Three Coulomb attractions of strengths 6, 1 and 1 between masses 1, 3 and 6

In the 3D continuum (ħ = 1), three particles with masses 1, 3 and 6 have
H = p₁²/2 + p₂²/6 + p₃²/12 − 6/r₁₂ − 1/r₁₃ − 1/r₂₃.
E is the bottom of the spectrum at zero total momentum.

Final and intermediate bounds are rounded outwards (lower ones down, upper ones up), with their coefficients rounded in the safe direction and the minima after the result to the nearest. Gaps come from the printed bounds.

1. Pairs. If the momentum k is conjugate to a separation r, then ak² − g/r is a hydrogen atom, so at least −g²/(4a). A sum of such terms is at least the sum of their minima. If each particle splits its kinetic energy equally among its pairs, they get a = 1/3, 7/24, 1/8, and E ≥ −(36/(1/3) + 1/(7/24) + 1/(1/8))/4 = −209/7 ≥ −29.86.

2. Pairs at zero total momentum. Each of these momenta is conjugate to its pair's separation, and is squared using p₁ + p₂ + p₃ = 0:
k₁₂ = 0.72p₁ − 0.28p₂, k₁₂² = 0.72p₁² + 0.28p₂² − 0.2016p₃²
k₁₃ = p₁/3 − 2p₃/3, k₁₃² = p₁²/3 − 2p₂²/9 + 2p₃²/3
k₂₃ = p₂/6 − 5p₃/6, k₂₃² = −5p₁²/36 + p₂²/6 + 5p₃²/6
The kinetic energy is at least 0.645k₁₂² + 0.16k₁₃² + 0.128k₂₃², term by term:
p₁²: 0.72·0.645 + (1/3)·0.16 − (5/36)·0.128 ≤ 1/2
p₂²: 0.28·0.645 − (2/9)·0.16 + (1/6)·0.128 ≤ 1/6
p₃²: −0.2016·0.645 + (2/3)·0.16 + (5/6)·0.128 ≤ 1/12
So E ≥ −(36/0.645 + 1/0.16 + 1/0.128)/4 ≥ −17.47.

3. Local energy. The positive ψ = exp(−9r₁₂/2 − 6r₁₃/7 − 2r₂₃) cancels every 1/r, and by Barta's inequality E is at least the least value of
Hψ/ψ = −27/2 − 3/7 − 1 − (27/7)·cos θ₁ − 3·cos θ₂ − (2/7)·cos θ₃,
where θᵢ is the triangle's angle at i. With unit vectors eᵢ along the opposite sides, taken round the triangle, Σ wᵢ cos θᵢ = w₁w₂w₃(Σ 1/wᵢ² − |Σ eᵢ/wᵢ|²)/2. Here that vector's length is at least 7/2 − 7/27 − 1/3 ≥ 0, so the cosine terms are largest on a line with particle 3 in the middle, where they give 27/7 + 3 − 2/7 = 46/7. So E ≥ −21.5.

4. A trial state. Any state's mean energy bounds E from above. Put r₁₂ = x + y, r₁₃ = x + z, r₂₃ = y + z, with volume r₁₂r₁₃r₂₃ dx dy dz. For the weight exp(−αx − βy − γz), let Π = αβγ. In units of 1/Π³, the overlap (the integral of 1) is 2(α + β + γ)(αβ + αγ + βγ) − 4Π, and the integral of 1/r₁₂ is 2α²β² + (α + β + γ)Π. By parts, ψ = e^(−F) has ⟨p²⟩ = ⟨∇²F⟩/2. Take ψ = exp(−4r₁₂ − r₁₃ − 5r₂₃/2).
ψ² has (α, β, γ) = (10, 13, 7), Π = 910 and overlap 2·30·291 − 4·910 = 13820. 1/r₁₂ gives 2·130² + 27300 = 61100, 1/r₁₃ gives 2·70² + 27300 = 37100 and 1/r₂₃ gives 2·91² + 27300 = 43862.
Then p₁² gives 4·61100 + 37100 = 281500, p₂² gives 4·61100 + (5/2)·43862 = 354055 and p₃² gives 37100 + (5/2)·43862 = 146755. The kinetic energy is (1/2)·281500 + (1/6)·354055 + (1/12)·146755 = 847955/4 and the net attraction is 6·61100 + 37100 + 43862 = 447562.
Multiplying the exponents by λ gives ⟨H⟩ ≤ 15.340λ² − 32.385λ. At λ ≈ 1.056, E ≤ −32.385²/(4·15.340) ≤ −17.09.

Result: −17.47 ≤ E ≤ −17.09. Relative to the trial state's total binding, 17.09, the gaps are 74.7% (equal shares), 2.2% (tuned shares) and 25.8% (local energy). A large basis gives −17.14 (uncertified), 0.33 above the lower bound and 0.05 below the upper.

In the trial state at λ = 1.056, ⟨p₁²⟩ ≈ 22.714, ⟨p₂²⟩ ≈ 28.569 and ⟨p₃²⟩ ≈ 11.842. The pair terms of step 2 then average:
12: 0.645·21.966 − 6·4.6687 ≈ −13.84, against the minimum −13.95
13: 0.16·9.1173 − 2.8348 ≈ −1.38, against the minimum −1.56
23: 0.128·11.475 − 3.3515 ≈ −1.88, against the minimum −1.95

Second case. Three particles with masses 1, 3 and 6 have
H = p₁²/2 + p₂²/6 + p₃²/12 − 6/r₁₂ − 1/r₁₃ − 4/r₂₃.

1. Pairs. If each particle splits its kinetic energy equally among its pairs, they get a = 1/3, 7/24, 1/8, and E ≥ −(36/(1/3) + 1/(7/24) + 16/(1/8))/4 = −419/7 ≥ −59.86.

2. Pairs at zero total momentum.
k₁₂ = 5p₁/6 − p₂/6, k₁₂² = 5p₁²/6 + p₂²/6 − 5p₃²/36
k₁₃ = 0.8p₁ − p₃/5, k₁₃² = 0.8p₁² − 0.16p₂² + p₃²/5
k₂₃ = 3p₂/8 − 5p₃/8, k₂₃² = −15p₁²/64 + 3p₂²/8 + 5p₃²/8
The kinetic energy is at least 0.573k₁₂² + 0.0954k₁₃² + 0.23k₂₃², term by term:
p₁²: (5/6)·0.573 + 0.8·0.0954 − (15/64)·0.23 ≤ 1/2
p₂²: (1/6)·0.573 − 0.16·0.0954 + (3/8)·0.23 ≤ 1/6
p₃²: −(5/36)·0.573 + 0.2·0.0954 + (5/8)·0.23 ≤ 1/12
So E ≥ −(36/0.573 + 1/0.0954 + 16/0.23)/4 ≥ −35.72.

3. Local energy. The positive ψ = exp(−9r₁₂/2 − 6r₁₃/7 − 8r₂₃) cancels every 1/r, and by Barta's inequality E is at least the least value of
Hψ/ψ = −27/2 − 3/7 − 16 − (27/7)·cos θ₁ − 12·cos θ₂ − (8/7)·cos θ₃,
where θᵢ is the triangle's angle at i. With unit vectors eᵢ along the opposite sides, taken round the triangle, Σ wᵢ cos θᵢ = w₁w₂w₃(Σ 1/wᵢ² − |Σ eᵢ/wᵢ|²)/2. Here that vector's length is at least 7/8 − 1/12 − 7/27 ≥ 0, so the cosine terms are largest on a line with particle 3 in the middle, where they give 12 + 27/7 − 8/7 = 103/7. So E ≥ −44.65.

4. A trial state. Take ψ = exp(−r₁₂ − r₁₃/2 − 2r₂₃).
ψ² has (α, β, γ) = (3, 6, 5), Π = 90 and overlap 2·14·63 − 4·90 = 1404. 1/r₁₂ gives 2·18² + 1260 = 1908, 1/r₁₃ gives 2·15² + 1260 = 1710 and 1/r₂₃ gives 2·30² + 1260 = 3060.
Then p₁² gives 1908 + (1/2)·1710 = 2763, p₂² gives 1908 + 2·3060 = 8028 and p₃² gives (1/2)·1710 + 2·3060 = 6975. The kinetic energy is (1/2)·2763 + (1/6)·8028 + (1/12)·6975 = 13203/4 and the net attraction is 6·1908 + 1710 + 4·3060 = 25398.
Multiplying the exponents by λ gives ⟨H⟩ ≤ 2.3510λ² − 18.089λ. At λ ≈ 3.847, E ≤ −18.089²/(4·2.3510) ≤ −34.79.

Result: −35.72 ≤ E ≤ −34.79. Relative to the trial state's total binding, 34.79, the gaps are 72.1% (equal shares), 2.7% (tuned shares) and 28.3% (local energy). A large basis gives −34.96 (uncertified).

In the trial state at λ = 3.847, ⟨p₁²⟩ ≈ 29.124, ⟨p₂²⟩ ≈ 84.622 and ⟨p₃²⟩ ≈ 73.523. The pair terms of step 2 then average:
12: 0.573·28.162 − 6·5.2280 ≈ −15.23, against the minimum −15.71
13: 0.0954·24.464 − 4.6854 ≈ −2.35, against the minimum −2.62
23: 0.23·70.859 − 4·8.3845 ≈ −17.24, against the minimum −17.39

Third case. Three particles with masses 1, 3 and 6 have
H = p₁²/2 + p₂²/6 + p₃²/12 − 6/r₁₂ − 3/r₁₃ − 2/r₂₃.

1. Pairs. If each particle splits its kinetic energy equally among its pairs, they get a = 1/3, 7/24, 1/8, and E ≥ −(36/(1/3) + 9/(7/24) + 4/(1/8))/4 = −299/7 ≥ −42.72.

2. Pairs at zero total momentum.
k₁₂ = 0.68p₁ − 0.32p₂, k₁₂² = 0.68p₁² + 0.32p₂² − 0.2176p₃²
k₁₃ = 0.6p₁ − 0.4p₃, k₁₃² = 0.6p₁² − 0.24p₂² + 0.4p₃²
k₂₃ = 0.4p₂ − 0.6p₃, k₂₃² = −0.24p₁² + 0.4p₂² + 0.6p₃²
The kinetic energy is at least 0.542k₁₂² + 0.278k₁₃² + 0.149k₂₃², term by term:
p₁²: 0.68·0.542 + 0.6·0.278 − 0.24·0.149 ≤ 1/2
p₂²: 0.32·0.542 − 0.24·0.278 + 0.4·0.149 ≤ 1/6
p₃²: −0.2176·0.542 + 0.4·0.278 + 0.6·0.149 ≤ 1/12
So E ≥ −(36/0.542 + 9/0.278 + 4/0.149)/4 ≥ −31.42.

3. Local energy. The positive ψ = exp(−9r₁₂/2 − 18r₁₃/7 − 4r₂₃) cancels every 1/r, and by Barta's inequality E is at least the least value of
Hψ/ψ = −27/2 − 27/7 − 4 − (81/7)·cos θ₁ − 6·cos θ₂ − (12/7)·cos θ₃,
where θᵢ is the triangle's angle at i. With unit vectors eᵢ along the opposite sides, taken round the triangle, Σ wᵢ cos θᵢ = w₁w₂w₃(Σ 1/wᵢ² − |Σ eᵢ/wᵢ|²)/2. Here that vector's length is at least 7/12 − 7/81 − 1/6 ≥ 0, so the cosine terms are largest on a line with particle 3 in the middle, where they give 81/7 + 6 − 12/7 = 111/7. So E ≥ −37.22.

4. A trial state. Take ψ = exp(−3r₁₂/2 − r₁₃ − 2r₂₃).
ψ² has (α, β, γ) = (5, 7, 6), Π = 210 and overlap 2·18·107 − 4·210 = 3012. 1/r₁₂ gives 2·35² + 3780 = 6230, 1/r₁₃ gives 2·30² + 3780 = 5580 and 1/r₂₃ gives 2·42² + 3780 = 7308.
Then p₁² gives (3/2)·6230 + 5580 = 14925, p₂² gives (3/2)·6230 + 2·7308 = 23961 and p₃² gives 5580 + 2·7308 = 20196. The kinetic energy is (1/2)·14925 + (1/6)·23961 + (1/12)·20196 = 13139 and the net attraction is 6·6230 + 3·5580 + 2·7308 = 68736.
Multiplying the exponents by λ gives ⟨H⟩ ≤ 4.3623λ² − 22.820λ. At λ ≈ 2.616, E ≤ −22.820²/(4·4.3623) ≤ −29.84.

Result: −31.42 ≤ E ≤ −29.84. Relative to the trial state's total binding, 29.84, the gaps are 43.2% (equal shares), 5.3% (tuned shares) and 24.7% (local energy). A large basis gives −29.98 (uncertified).

Since ⟨k²⟩ ≥ ⟨1/r⟩², step 2 also shows that the true ground state has Σ a(⟨1/r⟩ − g/(2a))² ≤ 31.42 − 29.84 = 1.58. Hence
⟨1/r₁₂⟩ lies within √(1.58/0.542) of 6/(2·0.542), so between 3.82 and 7.25; the trial state has 5.41.
⟨1/r₁₃⟩ lies within √(1.58/0.278) of 3/(2·0.278), so between 3.01 and 7.78; the trial state has 4.85.
⟨1/r₂₃⟩ lies within √(1.58/0.149) of 2/(2·0.149), so between 3.45 and 9.97; the trial state has 6.35.